The best order of 6 unequal ions on a ring

6 classical particles move on a circle of radius 1: 1 of kind A (charge q = 1), 3 of kind B (charge q = 3), 1 of kind C (charge q = 6) and 1 of kind D (charge q = 9). A pair at chord distance r adds qq′/r. Find the order in the ground state, and enclose its energy E₀.

Bounds, including the cost of other orders, are rounded outwards (lower ones down, upper ones up), and the closest rival's energy down and its slack up. Percentages come from the printed bounds.

Clusters first. Each pair is best off diametrically opposite, which gives AB 3 × 1.5, AC 1 × 3, AD 1 × 4.5, BB 3 × 4.5, BC 3 × 9, BD 3 × 13.5, CD 1 × 27. So E₀ ≥ 120. The sum of a triple's three such pair energies has the minimum (certified as below) ABB 8.437 (×3), ABC 14.895 (×3), ABD 21.231 (×3), ACD 37.140 (×1), BBB 15.588 (×1), BBC 25.733 (×3), BBD 35.587 (×3), BCD 56.052 (×3). Each pair lies in 4 triples, and dividing the total by 4 gives E₀ ≥ 134.63. The 15 clusters of 4, divided by 6, give 146.40. The 6 clusters of 5, divided by 4, give 156.51.

In a fixed cyclic order a pair's angle θ stays between 0 and 2π, and with r = 2 sin(θ/2) its energy has a second derivative of at least (1/8)qq′. Under shifts δ with Σqδ = 0, the pairs' Taylor terms ½ × (1/8)qq′(δ − δ′)² add up to (25/16)Σqδ², as Σq = 25. So trial angles with net torques G (per radian) bound their whole order by E ≥ E_trial − Σ (4/25)G²/q. Take ABCBBD at 0, 38.8, 104.5, 170, 221.9, 299.4 degrees. For each later particle, a row gives the distance, the pair energy and the torque on that particle, each calculated from the angles.
A₁ | 0.664, 4.515881, 6.412 | 1.581, 3.794157, 1.469 | 1.992, 1.50573, 0.066 | 1.868, 1.60618, −0.307 | 1.009, 8.919234, −7.632
B₂ | 1.085, 16.59165, 12.848 | 1.821, 4.941343, 1.121 | 1.999, 4.501647, −0.061 | 1.525, 17.70101, −7.506
C₃ | 1.082, 16.636645, 12.932 | 1.709, 10.532983, 3.202 | 1.983, 27.229864, −1.78
B₄ | 0.875, 10.283678, 10.566 | 1.808, 14.932265, 3.529
B₅ | 1.252, 21.568132, 13.437
particle | G | slack
A₁ | −0.008 | 1.0×10⁻⁵
B₂ | 0.01 | 5.3×10⁻⁶
C₃ | −0.037 | 3.7×10⁻⁵
B₄ | 0.024 | 3.1×10⁻⁵
B₅ | −0.037 | 7.3×10⁻⁵
D₆ | 0.048 | 4.1×10⁻⁵
The rows' pair energies sum to 20.341182 + 43.73565 + 54.399492 + 25.215943 + 21.568132. The minimum for ABCBBD is therefore in [165.26020, 165.26040].

trial for ABCBBD | lower | upper | gap/E₀
equal spacing | 145 | 169 | 15%
equilibrium rounded to 5° | 164.97 | 165.31 | 0.21%
equilibrium rounded to 1° | 165.233 | 165.266 | 0.020%
equilibrium rounded to 0.1° | 165.26020 | 165.26040 | 0.00012%
Measured from the final upper bound, the cluster bounds leave 27%, 19%, 11% and 5.3%.

The closest rival, ABBCBD, taken at 0, 38, 89, 154, 221, 300, has the torques −0.041, 0.251, −0.254, 0.184, 0.183, −0.322, so it can't go below its energy less its slack, 165.3317 − 0.0117 = 165.32. Certifying all 10 orders (up to rotation and reflection) at their equilibria, in interval arithmetic, took 0.01 s.
rank | order | spacings, each to the nearest degree | E, at least
1 | ABCBBD | 39, 66, 66, 52, 78, 61 | 165.26036
2 | ABBCBD | 38, 51, 65, 67, 79, 60 | 165.3299
3 | ACBBBD | 53, 65, 51, 51, 77, 63 | 165.3484
4 | ABDBBC | 38, 77, 78, 52, 65, 50 | 165.3582
5 | ABBDBC | 37, 51, 77, 79, 67, 49 | 165.447
6 | ABCBDB | 36, 65, 67, 79, 77, 37 | 165.561
7 | ABBBCD | 38, 50, 50, 66, 96, 60 | 165.746
8 | ABBBDC | 37, 50, 51, 77, 96, 49 | 165.856
9 | ABBCDB | 36, 50, 65, 96, 77, 36 | 166.003
10 | ABBDCB | 36, 50, 77, 96, 65, 36 | 166.023
The first equilibrium's energy is at most 165.26037. So 165.26036 ≤ E₀ ≤ 165.26037, and the ground state is ABCBBD. Any inequivalent order costs at least 0.069 more, about 0.042% of E₀.